An electron in a layer with an electric field and a magnetic field: Temple and Lehmann bounds

In effective atomic units, H = −½ d²/dz² + 20z + 18z² acts in the 1D continuum region 0 < z < 1, with ψ = 0 on both walls. The electric force is 20, towards the left wall. A magnetic field B = 6 lies in the plane of the walls, and the momentum along them centres its parabola at z = 0. Enclose E, the lowest level.

Bounds, including intermediate ones, are rounded outwards (lower ones down, upper ones up). Gaps and percentages come from the printed numbers.

If E < ρ ≤ E₂, the second level, then (H − E)(H − ρ) ≥ 0. That gives Temple's E ≥ ⟨H⟩ − variance/(ρ − ⟨H⟩) whenever ⟨H⟩ < ρ. Since 20z + 18z² ≥ 0, and the second level without it is at least 19.73, E₂ ≥ 19.73. For a higher floor, a polynomial with one node whose local energy Hψ/ψ is proved to exceed 35.9 shows that E₂ does too. Rounding down, take ρ = 35.

Put z = x and write ψ = f(x). On 0 < x < 1,
  Hf = [−f″ + (40x + 36x²)f]/2.
The measure is dx, and f needs f(0) = 0 and f(1) = 0. The first three basis functions are
  f₁ = x − x²,  Hf₁ = 1 + 20x² − 2x³ − 18x⁴
  f₂ = x² − x³,  Hf₂ = −1 + 3x + 20x³ − 2x⁴ − 18x⁵
  f₃ = x³ − x⁴,  Hf₃ = −3x + 6x² + 20x⁴ − 2x⁵ − 18x⁶
i, j | ⟨fᵢ, fⱼ⟩ | ⟨fᵢ, Hfⱼ⟩ | ⟨Hfᵢ, Hfⱼ⟩
1, 1 | 1/30 | 47/70 | 543/35
1, 2 | 1/60 | 8/21 | 733/70
2, 2 | 1/105 | 9/35 | 5969/693
1, 3 | 1/105 | 101/420 | 52727/6930
2, 3 | 1/168 | 113/630 | 94999/13860
3, 3 | 1/252 | 467/3465 | 76919/12870

Alone, f₁ has ⟨H⟩ = 141/7 ≈ 20.14 and variance 59.69. Subtracting 59.69/14.86 ≈ 4.02 gives E ≥ 16.12.
The 2×2 secular equation 7ε² − 400ε + 4856 = 0 has roots 17.499 and 39.645 (rounded up), so E ≤ 17.499. Lehmann's vector, which maximizes the Temple bound, is near
  f = 2f₁ − f₂ = 2x − 3x² + x³,
  Hf = 3 − 3x + 40x² − 24x³ − 34x⁴ + 18x⁵,
with ⟨H⟩ = 149/8 ≈ 18.625 and variance 30.91. Subtracting 30.91/16.38 ≈ 1.887 gives E ≥ 16.73.
The 3×3 secular equation 33ε³ − 4107ε² + 147352ε − 1497480 = 0 has roots 17.493, 37.172 and 69.792 (rounded up), so E ≤ 17.493. Lehmann's vector is near
  f = 2f₁ + f₂ − 2f₃ = 2x − x² − 3x³ + 2x⁴,
  Hf = 1 + 9x + 28x² + 16x³ − 78x⁴ − 14x⁵ + 36x⁶,
with ⟨H⟩ = 16386/869 ≈ 18.86 and variance 28.65. Subtracting 28.65/16.14 ≈ 1.78 gives E ≥ 17.08.

More polynomials close the gap, which is given relative to Δ = E₂ − E ≈ 18.7:
functions | Ritz upper | Temple with Ritz's vector | Lehmann lower | gap/Δ | seconds
1 | 20.2 | 16.1 | 16.1 | 0.22 | 0.001
2 | 17.50 | 15.96 | 16.76 | 0.040 | 0.002
3 | 17.50 | 15.89 | 17.08 | 0.022 | 0.003
4 | 17.346 | 17.135 | 17.306 | 0.0021 | 0.005
6 | 17.3306 | 17.3204 | 17.3268 | 2.0e-4 | 0.007
8 | 17.330323 | 17.330284 | 17.330308 | 8.0e-7 | 0.01
11 | 17.3303217587 | 17.3303217418 | 17.3303217538 | 2.6e-10 | 0.02

The lower bound that each floor gives, with three functions:
floor | ρ | Lehmann
potential's minimum | 19.73 | 8.413
local energy | 35.9 | 17.188
At ρ = 35, raising the lower bound from 17.08 to 17.3303217538 closes 60% of the 3-function gap.

Local-energy bounds on the same level as the outer wall moves:
outer wall's z | lower | upper
0.7 | 19.019 | 19.020
0.9 | 17.502 | 17.503
1 | 17.330 | 17.331
1.3 | 17.256 | 17.257